The ground-state spin of Mn₈Cr₈ as a ring of 4 linked cubanes

Sites 1, 4, 5, 8, 9, 12, 13, 16 are Mn²⁺ (s = 5/2); sites 2, 3, 6, 7, 10, 11, 14, 15 are Cr³⁺ (s = 3/2). H = Σ J Sᵢ·Sⱼ over 28 bonds (model values, cm⁻¹):
J = 6 on 2–3, 6–7, 10–11, 14–15
J = 4 on 1–2, 1–3, 2–4, 3–4, 5–6, 5–7, 6–8, 7–8, 9–10, 9–11, 10–12, 11–12, 13–14, 13–15, 14–16, 15–16
J = 3 on 1–16, 4–5, 8–9, 12–13
J = 1 on 1–4, 5–8, 9–12, 13–16
Without diagonalizing, which total spin from 0 to 32 has the least energy E(S)? M is the total Sᶻ.

Bounds are rounded outwards (lower ones down, upper ones up). Differences and the percentage come from the printed bounds.

Lieb–Mattis fails on the loop 1–2–3–1, with its 3 antiferromagnetic bonds. A best collinear state turns 2, 3, 5, 8, 10, 11, 13, 16 down and frustrates 1–4, 2–3, 5–8, 6–7, 9–12, 10–11, 13–16, 14–15, for an energy −394 + 2×79 = −236 and |M| = 0. A matrix-product state certifies E(1) ≤ −283.34. Any sector with a lower bound above that is out.

Split H − 15M into solvable pieces and their symmetry images, whose minima add up to a lower bound. S(A) sums the spins on the sites A, and a ⊗ b → c gives the sizes of two spins and of their sum. M′ is a piece's own M:
  3 S₁·S₁₆ − 6M′ is least at 5/2 ⊗ 5/2 → 1: 3×(−7.75) − 6×1 = −29.25; likewise S₄·S₅, S₈·S₉ and S₁₂·S₁₃
  −S₂·S₃ is least at 3/2 ⊗ 3/2 → 3: −2.25; likewise S₆·S₇, S₁₀·S₁₁ and S₁₄·S₁₅
  1.5 S(1,2,3)² − 6M′ is least at spin 3/2: 1.5×3.75 − 6×(3/2) = −3.375 [8 images]
  0.5 S(1,2,3,4)² − 3M′ is least at spin 2: 0.5×6 − 3×2 = −3; likewise S(5,6,7,8)², S(9,10,11,12)² and S(13,14,15,16)²
Bonds in several pieces get their full J: 3 + 1 = 4 on 1–2; 2×3 + 1 − 1 = 6 on 2–3 (and bonds equivalent by symmetry). The pieces' fields total 2×6 + 3 = 15 on every site. Subtract the squares' s(s+1) terms, 245. The sum is −4×29.25 − 4×2.25 − 8×3.375 − 4×3 − 245 = −410, so at M = S, E(S) ≥ −410 + 15S. That reaches −283.34 at S ≈ 8.44, and excludes S ≥ 9.

A moment bound minimizes ⟨H⟩ requiring only ⟨O†O⟩ ≥ 0 for spin polynomials O of a given degree (at degree 3, scalars and vectors on connected sites), and that S² acts as S(S+1) in the moments used. Optimality adds two facts about a sector's lowest state: ⟨[H, Sᵢ·Sⱼ×Sₖ]⟩ = 0, and ⟨[O, [H, O]]⟩ ≥ 0 for O = Σ c Sᵢ·Sⱼ. Certified bounds on E(S) (costs are for S = 1), with a dash where one wasn't run:
S | multiplets | degree 1 (13 moments, <0.1 s) ≥ | degree 2 (399, 0.6 s) ≥ | + optimality (399, 1 s) ≥ | + degree 3 (1144, 3 s) ≥ | trial ≤
0 | 1.1×10⁸ | −346.61 | −286.02 | −285.66 | −284.93 | −277.31
1 | 3.1×10⁸ | −345.38 | −284.76 | −284.39 | −283.64 | −283.34
2 | 4.9×10⁸ | −342.92 | −282.22 | −281.80 | −280.93 | −280.52
3 | 6.3×10⁸ | −339.24 | −278.37 | – | – | –
4 | 7.3×10⁸ | −334.32 | −273.19 | – | – | –
5 | 7.7×10⁸ | −328.17 | −266.68 | – | – | –
6 | 7.7×10⁸ | −320.80 | −258.82 | – | – | –
7 | 7.3×10⁸ | −312.19 | −249.63 | – | – | –
8 | 6.6×10⁸ | −302.36 | −239.11 | – | – | –
The spins not listed are already excluded.

Degree 1 removes none; degree 2 removes S = 2 to 8; optimality removes none; degree 3 removes none. E(1) is enclosed to 0.3 cm⁻¹ (0.11% of 283.34). The bounds don't decide between S = 0 and 1. The trial energy for S = 0 is 6.03 cm⁻¹ above that for 1, and E(0) is enclosed to 7.62.

Uncertified mean ⟨Sᶻᵢ⟩ at M = S = 1 in the last relaxation (trial state in brackets): 0.08 (0.08) on {1,4,5,8,9,12,13,16}, 0.04 (0.04) on {2,3,6,7,10,11,14,15}. Over all sites they add up to M, apart from rounding.